NH₃⁹⁺ as a trapezoid: a two-sided bound from Temple's inequality, with the next level bounded by Sturmians

An electron moves around these fixed nuclei, with positions (x, y, z) in bohr:
  1: charge 7 at (−0.001, 0.001, 0)
  2: charge 1 at (−0.001, −0.159, 0)
  3: charge 1 at (0.138, 0.081, 0)
  4: charge 1 at (0.138, −0.239, 0)
E is the ground-state energy. In atomic units, without the constant repulsion between the nuclei, H = −∇²/2 + V, where V is the sum over the nuclei of −(charge)/(distance from the nucleus). Write Δ for ∇².
A variational calculation with many Gaussians gives E ≈ −38.186 (computed). It guides the search, but the proof does not rely on it. The task is to bound E from both sides, without a basis set. Proved bounds are rounded outwards at each step, and the window comes from the printed bounds.

Let E₁ be the next level among states that are even in z, as the lowest one is. On these states (H − E)(H − E₁) ≥ 0, as no level lies between. For a trial state with mean ⟨H⟩ < E₁ and variance σ² = ⟨H²⟩ − ⟨H⟩², that gives
  ⟨H⟩ − σ²/(E₁ − ⟨H⟩) ≤ E ≤ ⟨H⟩ (Temple's inequality).
E₁ may be replaced by a proved lower bound that is still above ⟨H⟩, but not by a variational estimate, which is too high. So first bound E₁ from below.

Let T = (k² − ∇²)/2. By the Birman–Schwinger principle, H has as many levels below −k²/2 as −kT⁻¹V has eigenvalues above k. For one nucleus of charge Z, that operator's eigenvalues are Z/n, and its eigenfunctions are the Sturmians of shell n, which are hydrogen-like orbitals that all have the exponent k. Keep the shells n ≤ N on each nucleus, and raise its other eigenvalues to Z/(N + 1). In the inner product ⟨f|T|g⟩, that gives
  −kT⁻¹V ≤ C + F,
where the number C is the sum of Z/(N + 1) over the nuclei, and F is the sum of Z(1/n − 1/(N + 1)) times the projection on each shell that is kept. F has finite rank, so its eigenvalues are those of a small matrix of the Sturmians' overlaps. These are polynomials times exponentials, such as (1 + kR) exp(−kR) for two 1s Sturmians a distance R apart. If C plus F's second largest eigenvalue on these states is at most k, then E₁ ≥ −k²/2. Here are the smallest such k, rounded up, as shells are added:
  N | size of the matrix | C | k | F's two largest eigenvalues | −k²/2, rounded down
  1 | 4 | 5.000 | 5.42 | 4.331, 0.412 | −15
  2 | 16 | 3.333 | 5.15 | 5.974, 1.816 | −14
One more step, not shown, raises the bound by less than 5% of its distance from the computed E, so it is not kept. At k = 5.15, the condition was verified in interval arithmetic, which proves E₁ ≥ −14.

Terms that are alike share a coefficient, and are written as sums:
  Σ is over all the nuclei
  Σ_A is over nucleus 1
  Σ_B is over nucleus 2
  Σ_C is over nucleus 3
  Σ_D is over nucleus 4
  Σ_K is over the pair (1, 2), 0.16 apart
  Σ_L is over the pair (1, 3), 0.16 apart
  Σ_M is over the pair (2, 4), 0.16 apart
Inside a sum, a is the electron's distance from the first nucleus and b from the second. So |∇a| = 1 and Δa = 2/a, and c = ∇a·∇b is the cosine of the angle between the directions to the two nuclei. Also r² = x² + y² + z².

Now take ψ = P, with P a combination of Slater-like functions, so that Hψ = VP − ΔP/2. The variance is the mean square of Hψ/ψ − ⟨H⟩, the deviation of the local energy. The tables of regions show where that is large, but do not steer the search. Each round scans a fixed list of functions, with exponents and constants sized from the variational calculation, skipping any that are nearly combinations of those in use. Of the candidates that do not raise ⟨H⟩ too far, it keeps the one that gives the least σ². The others shown are sampled afterwards, favouring a low σ² or ⟨H⟩ but leaving out near-ties with the one kept. These rounds are only computed, and the last state is then treated rigorously.

Using the computed E, draw an exponent at random near 0.9√(−2E), and round it. Start with equal orbitals on all the nuclei, P = Σ(exp(−8.2a)).
Then ⟨H⟩ ≈ −32.2 and σ² ≈ 950. Temple's correction is about 950/18 ≈ 53.

Round 1. The variance comes from these regions:
  region | probability | share of σ² | mean deviation there
  within 0.05 of nucleus 1 | 2% | 11% | −70
  within 0.05 of nucleus 2 | 1% | 19% | 80
  within 0.05 of nucleus 3 | 1% | 21% | 100
  within 0.05 of nucleus 4 | 1% | 24% | 110
  in between | 86% | 25% | −2
  over 0.3 from every nucleus | 9% | under 0.5% | −4.0
Some of the candidates have these Laplacians:
  f = Σ_A(a exp(−8.2a)), Δf = Σ_A((2/a − 32.8 + 67.24a) exp(−8.2a)).
  f = Σ_D(exp(−30a)), Δf = Σ_D((900 − 60/a) exp(−30a)).
  f = Σ_K(exp(−6.56a − 1.64b)), Δf = Σ_K((−13.12/a − 3.28/b + 2.6896(17 + 8c)) exp(−6.56a − 1.64b)).
  f = Σ_A(exp(−15a)), Δf = Σ_A((225 − 30/a) exp(−15a)).
  f = x exp(−15√(0.03 + r²)), Δf = (225r²x/(0.03 + r²) + 15r²x/((0.03 + r²)√(0.03 + r²)) − 75x/√(0.03 + r²)) exp(−15√(0.03 + r²)).
  f = Σ_L(b² exp(−8.2a)), Δf = Σ_L((6 − 16.4b²/a + 67.24b² − 32.8bc) exp(−8.2a)).
With the coefficients that minimize σ² for each of the 90 candidates, the results include:
  function | its coefficient | ⟨H⟩ | σ²
  Σ_A(a exp(−8.2a)) | 9.1 | −32.66 | 762
  Σ_D(exp(−30a)) | −0.33 | −32.51 | 773
  Σ_K(exp(−6.56a − 1.64b)) | 59 | −37.82 | 44.2
  Σ_A(exp(−15a)) | 1.0 | −34.18 | 734
  x exp(−15√(0.03 + r²)) | no gain (meaning under about 1%)
  Σ_L(b² exp(−8.2a)) | 170 | −26.59 | 319
Keep Σ_K(exp(−6.56a − 1.64b)). Rounded, P = Σ(exp(−8.2a)) + 60 Σ_K(exp(−6.56a − 1.64b)).
Then ⟨H⟩ ≈ −37.8 and σ² ≈ 44. Temple's correction is about 44/24 ≈ 1.8.

Round 2. The variance comes from these regions:
  region | probability | share of σ² | mean deviation there
  within 0.05 of nucleus 1 | 4% | 18% | −8
  within 0.05 of nucleus 2 | 1% | 25% | 26
  within 0.05 of nucleus 3 | 1% | 5% | −18
  over 0.3 from every nucleus | 8% | under 0.5% | 1.0
  elsewhere | 86% | 52% | within ±0.5
Some of the candidates have these Laplacians:
  f = Σ_L(exp(−6.56a − 1.64b)), Δf = Σ_L((−13.12/a − 3.28/b + 2.6896(17 + 8c)) exp(−6.56a − 1.64b)).
  f = x² exp(−8.2√(0.03 + r²))/(0.03 + r²), Δf = (2/(0.03 + r²) − 57.4x²/((0.03 + r²)√(0.03 + r²)) − 14x²/(0.03 + r²)² + 67.24r²x²/(0.03 + r²)² + 41r²x²/((0.03 + r²)²√(0.03 + r²)) + 8r²x²/(0.03 + r²)³) exp(−8.2√(0.03 + r²)).
  f = Σ_K(exp(−4.1a − 8.2b)), Δf = Σ_K((−8.2/a − 16.4/b + 16.81(5 + 4c)) exp(−4.1a − 8.2b)).
With the coefficients that minimize σ² for each of the 89 candidates, the results include:
  function | its coefficient | ⟨H⟩ | σ²
  Σ_L(exp(−6.56a − 1.64b)) | 82 | −38.15 | 9.54
  x² exp(−8.2√(0.03 + r²))/(0.03 + r²) | 7.9 | −37.82 | 43.0
  Σ_A(exp(−15a)) | 2.5 | −37.86 | 35.5
  Σ_K(exp(−4.1a − 8.2b)) | −5.1 | −38.00 | 17.9
Keep Σ_L(exp(−6.56a − 1.64b)). Rounded, P = Σ(exp(−8.2a)) + 100 Σ_K(exp(−6.56a − 1.64b)) + 80 Σ_L(exp(−6.56a − 1.64b)).
Then ⟨H⟩ ≈ −38.15 and σ² ≈ 9.6. Temple's correction is about 9.6/24 ≈ 0.40.

Round 3. The variance comes from these regions:
  region | probability | share of σ² | mean deviation there
  within 0.05 of nucleus 1 | 4% | 55% | −7
  within 0.05 of nucleus 2 | 1% | 5% | 6
  within 0.05 of nucleus 3 | 1% | 1% | 3.1
  within 0.05 of nucleus 4 | under 0.5% | 7% | −19
  in between | 86% | 30% | 0.1
  over 0.3 from every nucleus | 8% | 2% | 1.3
Some of the candidates have these Laplacians:
  f = Σ_A(exp(−8.2a)/(0.5 + a)), Δf = Σ_A((−16.4/(a(0.5 + a)) + 67.24/(0.5 + a) − 2/(a(0.5 + a)²) + 16.4/(0.5 + a)² + 2/(0.5 + a)³) exp(−8.2a)).
  f = Σ_M((a − b)² exp(−4.1a − 4.1b)), Δf = Σ_M((4(a − b)/a − 8.2(a − b)²/a − 4(a − b)/b − 8.2(a − b)²/b + 4(1 − c) + 33.62(1 + c)(a − b)²) exp(−4.1a − 4.1b)).
  f = Σ_B(a² exp(−15a)), Δf = Σ_B((6 − 90a + 225a²) exp(−15a)).
  f = Σ_L(exp(−1.64a − 6.56b)), Δf = Σ_L((−3.28/a − 13.12/b + 2.6896(17 + 8c)) exp(−1.64a − 6.56b)).
  f = Σ_M(exp(−1.64a − 6.56b)), Δf = Σ_M((−3.28/a − 13.12/b + 2.6896(17 + 8c)) exp(−1.64a − 6.56b)).
  f = Σ_C(exp(−15a)), Δf = Σ_C((225 − 30/a) exp(−15a)).
  f = Σ_K(exp(−4.1a − 4.1b)), Δf = Σ_K((−8.2/a − 8.2/b + 33.62(1 + c)) exp(−4.1a − 4.1b)).
With the coefficients that minimize σ² for each of the 88 candidates, the results include:
  function | its coefficient | ⟨H⟩ | σ²
  Σ_A(exp(−8.2a)/(0.5 + a)) | 3.8 | −38.163 | 3.21
  Σ_M((a − b)² exp(−4.1a − 4.1b)) | no gain
  Σ_B(a² exp(−15a)) | no gain
  Σ_L(exp(−1.64a − 6.56b)) | −3.3 | −38.164 | 6.56
  Σ_M(exp(−1.64a − 6.56b)) | −5.4 | −38.167 | 7.36
  Σ_C(exp(−15a)) | −0.91 | −38.150 | 9.16
  Σ_K(exp(−4.1a − 4.1b)) | −8.3 | −38.163 | 3.92
Keep Σ_A(exp(−8.2a)/(0.5 + a)). Rounded, P = Σ(exp(−8.2a)) + 35 Σ_K(exp(−6.56a − 1.64b)) + 30 Σ_L(exp(−6.56a − 1.64b)) + 4 Σ_A(exp(−8.2a)/(0.5 + a)).
Then ⟨H⟩ ≈ −38.16 and σ² ≈ 3.2. Temple's correction is about 3.2/24 ≈ 0.13.

Round 4. The variance comes from these regions:
  region | probability | share of σ² | mean deviation there
  within 0.05 of nucleus 1 | 4% | 7% | 1.3
  within 0.05 of nucleus 2 | 1% | 14% | 5
  within 0.05 of nucleus 3 | 1% | 9% | 5
  within 0.05 of nucleus 4 | under 0.5% | 5% | −9
  in between | 86% | 63% | −0.2
  over 0.3 from every nucleus | 8% | 2% | 0.8
Some of the candidates have these Laplacians:
  f = Σ_K(exp(−4.1a − 4.1b)/(a + b)), Δf = Σ_K((−8.2/(a(a + b)) − 8.2/(b(a + b)) + 33.62(1 + c)/(a + b) − 2/(a(a + b)²) − 2/(b(a + b)²) + 16.4(1 + c)/(a + b)² + 4(1 + c)/(a + b)³) exp(−4.1a − 4.1b)).
  f = Σ_K(exp(−7.5a − 7.5b)), Δf = Σ_K((−15/a − 15/b + 112.5(1 + c)) exp(−7.5a − 7.5b)).
  f = Σ_K(ab exp(−7.5a − 7.5b)), Δf = Σ_K((2a/b + 2b/a − 15a(2 + c) − 15b(2 + c) + 2c + 112.5ab(1 + c)) exp(−7.5a − 7.5b)).
  f = Σ_D(a² exp(−30a)), Δf = Σ_D((6 − 180a + 900a²) exp(−30a)).
With the coefficients that minimize σ² for each of the 87 candidates, the results include:
  function | its coefficient | ⟨H⟩ | σ²
  Σ_K(exp(−4.1a − 4.1b)/(a + b)) | −0.34 | −38.174 | 1.32
  Σ_K(exp(−7.5a − 7.5b)) | −4.9 | −38.173 | 1.11
  Σ_K(ab exp(−7.5a − 7.5b)) | 190 | −38.177 | 1.57
  Σ_D(a² exp(−30a)) | 110 | −38.166 | 3.15
Keep Σ_K(exp(−7.5a − 7.5b)). Rounded, P = Σ(exp(−8.2a)) + 30 Σ_K(exp(−6.56a − 1.64b)) + 15 Σ_L(exp(−6.56a − 1.64b)) + 3 Σ_A(exp(−8.2a)/(0.5 + a)) − 5 Σ_K(exp(−7.5a − 7.5b)).
Then ⟨H⟩ ≈ −38.173 and σ² ≈ 1.1. Temple's correction is about 1.1/24 ≈ 0.046.

Round 5. The variance comes from these regions:
  region | probability | share of σ² | mean deviation there
  within 0.05 of nucleus 1 | 4% | 5% | 0.1
  within 0.05 of nucleus 2 | 1% | 3% | −1.4
  within 0.05 of nucleus 3 | 1% | 9% | 2.3
  within 0.05 of nucleus 4 | under 0.5% | 4% | −1.2
  in between | 86% | 69% | −0.1
  over 0.3 from every nucleus | 8% | 10% | 1.1
Some of the candidates have these Laplacians:
  f = x exp(−8.2√(0.1 + r²))/(0.1 + r²), Δf = (−41x/((0.1 + r²)√(0.1 + r²)) − 10x/(0.1 + r²)² + 67.24r²x/(0.1 + r²)² + 41r²x/((0.1 + r²)²√(0.1 + r²)) + 8r²x/(0.1 + r²)³) exp(−8.2√(0.1 + r²)).
  f = Σ_M(b² exp(−8.2a)), Δf = Σ_M((6 − 16.4b²/a + 67.24b² − 32.8bc) exp(−8.2a)).
  f = Σ_B(a exp(−15a)), Δf = Σ_B((2/a − 60 + 225a) exp(−15a)).
With the coefficients that minimize σ² for each of the 86 candidates, the results include:
  function | its coefficient | ⟨H⟩ | σ²
  x exp(−8.2√(0.1 + r²))/(0.1 + r²) | 3.9 | −38.178 | 0.836
  Σ_M(b² exp(−8.2a)) | −11 | −38.182 | 0.806
  Σ_B(a exp(−15a)) | no gain
Keep Σ_M(b² exp(−8.2a)). Rounded, P = Σ(exp(−8.2a)) + 31 Σ_K(exp(−6.56a − 1.64b)) + 15 Σ_L(exp(−6.56a − 1.64b)) + 2.7 Σ_A(exp(−8.2a)/(0.5 + a)) − 5 Σ_K(exp(−7.5a − 7.5b)) − 10 Σ_M(b² exp(−8.2a)).
Then ⟨H⟩ ≈ −38.181 and σ² ≈ 0.82. Temple's correction is about 0.82/24 ≈ 0.034.
One more round still finds a gain, but only five rounds were planned, so stop here.

For the last state kept, integration with interval arithmetic on boxes, with separate bounds at the nuclei and far away, gives −38.1842 ≤ ⟨H⟩ ≤ −38.1787 and σ² ≤ 0.825. Temple's correction is at most 0.825/24.1 ≤ 0.0343, which proves −38.2185 ≤ E ≤ −38.1787, a window of 0.040.